A moment hierarchy for Cu₂₀ as a ring of 20 with second-neighbour bonds

All 20 sites are Cu²⁺ (s = 1/2). H = Σ J Sᵢ·Sⱼ over 40 bonds (model values, cm⁻¹):
J = 40 on the path 1–2–…–20, 1–20
J = −20 on 1–3, 1–19, 2–4, 2–20, 3–5, 4–6, 5–7, 6–8, 7–9, 8–10, 9–11, 10–12, 11–13, 12–14, 13–15, 14–16, 15–17, 16–18, 17–19, 18–20
It has 1,048,576 states and 40 site symmetries. Enclose its ground-state energy E₀.

Bounds are rounded outwards (lower ones down, upper ones up). Gaps and percentages come from the printed bounds.

Luttinger–Tisza. The matrix J has det(x − J) = (x + 120)(x − 40)³(x² + 20x − 4400)²(x² − 60x + 400)²(x⁴ + 40x³ − 8400x² − 16000x + 9760000)². Its lowest eigenvalue is −120, so J + μ ⪰ 0 for μ = 120. Then H + ½Σ μSᵢ² is a sum of squares, and E₀ ≥ −½Σ μ s(s+1) = −½(20×120×0.75) ≥ −900.00. With s² instead, unentangled states have ⟨H⟩ ≥ −300.00.

Or split H into solvable pieces and their symmetry images, and add up the minima. S(A) sums the spins on the sites A:
  20 S₁·S(2,20) ≥ −20×(1/2)×(1 + 1) = −20 [20 images]
  −20 S₁·S₃ ≥ −20×(1/2)×(1/2) = −5 [20 images]
Pairs in several pieces get their full J: 2×20 = 40 on 1–2 (and pairs equivalent by symmetry). So E₀ ≥ −20×20 − 20×5 = −500. Luttinger–Tisza's optimum would make 20 S₁·S(2,20) ≈ −30, below its minimum.

Singlets on 1–20, 2–3, 4–5, 6–7, 8–9, 10–11, 12–13, 14–15, 16–17, 18–19 give E₀ ≤ −10×30 = −300.

Matrix-product states of spin 0 keeping 10, 30 and 100 multiplets (0.9 s) certify E₀ ≤ −435.07, −435.15 and −435.15. From below, minimize ⟨H⟩ over moments that obey ⟨O†O⟩ ≥ 0 for O in a growing span of operators, and two commutator conditions that any ground state meets. Quadratics are Sᵢ·Sⱼ, Sᵢ×Sⱼ and the symmetric traceless tensors SᵢᵃSⱼᵇ. Gaps are relative to the best trial energy, −435.15:
  the identity and the 20 spins, which is Luttinger–Tisza with the best μ (10 moments, <0.1 s): E₀ ≥ −900.00, gap 107%
  + quadratics on the 40 bonds (85 moments, 0.1 s): E₀ ≥ −446.26, gap 2.6%
  + quadratics on 80 pairs within distance 2 (229 moments, 0.3 s): E₀ ≥ −442.72, gap 1.7%
  + quadratics on all 190 pairs (440 moments, 0.9 s): E₀ ≥ −438.44, gap 0.76%
  + ⟨[H, Sᵢ·Sⱼ×Sₖ]⟩ = 0 (440 moments, 0.8 s): E₀ ≥ −437.91, gap 0.63%
  + ⟨[O†, [H, O]]⟩ ≥ 0 (440 moments, 4 s): E₀ ≥ −436.54, gap 0.32%
  + Sᵢ(Sⱼ·Sₖ) and Sᵢ·Sⱼ×Sₖ on connected sites (1321 moments, 7 s): E₀ ≥ −435.34, gap 0.044%
So −21.767 ≤ E₀/20 ≤ −21.757. Entanglement gains at least −300 + 435.15 = 135.15 cm⁻¹, and the enclosure's width, 0.19, is 0.14% of that.

The quadratics gain 461.56 in reaching −438.44. That bound falls to −442.76 (under 1% of the gain lost) without Sᵢ·Sⱼ, falls to −439.93 (under 1% of the gain lost) without Sᵢ×Sⱼ and falls to −439.40 (under 1% of the gain lost) without the tensors.

Uncertified mean ⟨Sᵢ·Sⱼ⟩ in the last relaxation (trial state in brackets), for 160 of the 190 pairs:
  distance 1: −0.440 (−0.440) on 20 pairs like 1–2, 0.207 (0.208) on 20 pairs like 1–3
  distance 2: −0.201 (−0.201) on 20 pairs like 1–4, 0.145 (0.146) on 20 pairs like 1–5
  distance 3: −0.137 (−0.138) on 20 pairs like 1–6, 0.114 (0.115) on 20 pairs like 1–7
  distance 4: −0.110 (−0.112) on 20 pairs like 1–8
  distance 5: −0.101 (−0.102) on 20 pairs like 1–10
The pieces' gap of 15% arises as the trial state's unrounded correlations give 20 S₁·S(2,20) ≈ −17.6 against −20 and −20 S₁·S₃ ≈ −4.15 against −5.

With ⟨H⟩ at most the trial energy, quadratics and commutators certify that in any ground state ⟨Sᵢ·Sⱼ⟩, averaged over the 20 pairs like 1–3, is in [0.201, 0.212], out of [−0.75, 0.25]. Likewise S(S+1) ≤ 0.6, so the total spin is 0. As no loop is frustrated, Lieb–Mattis agrees.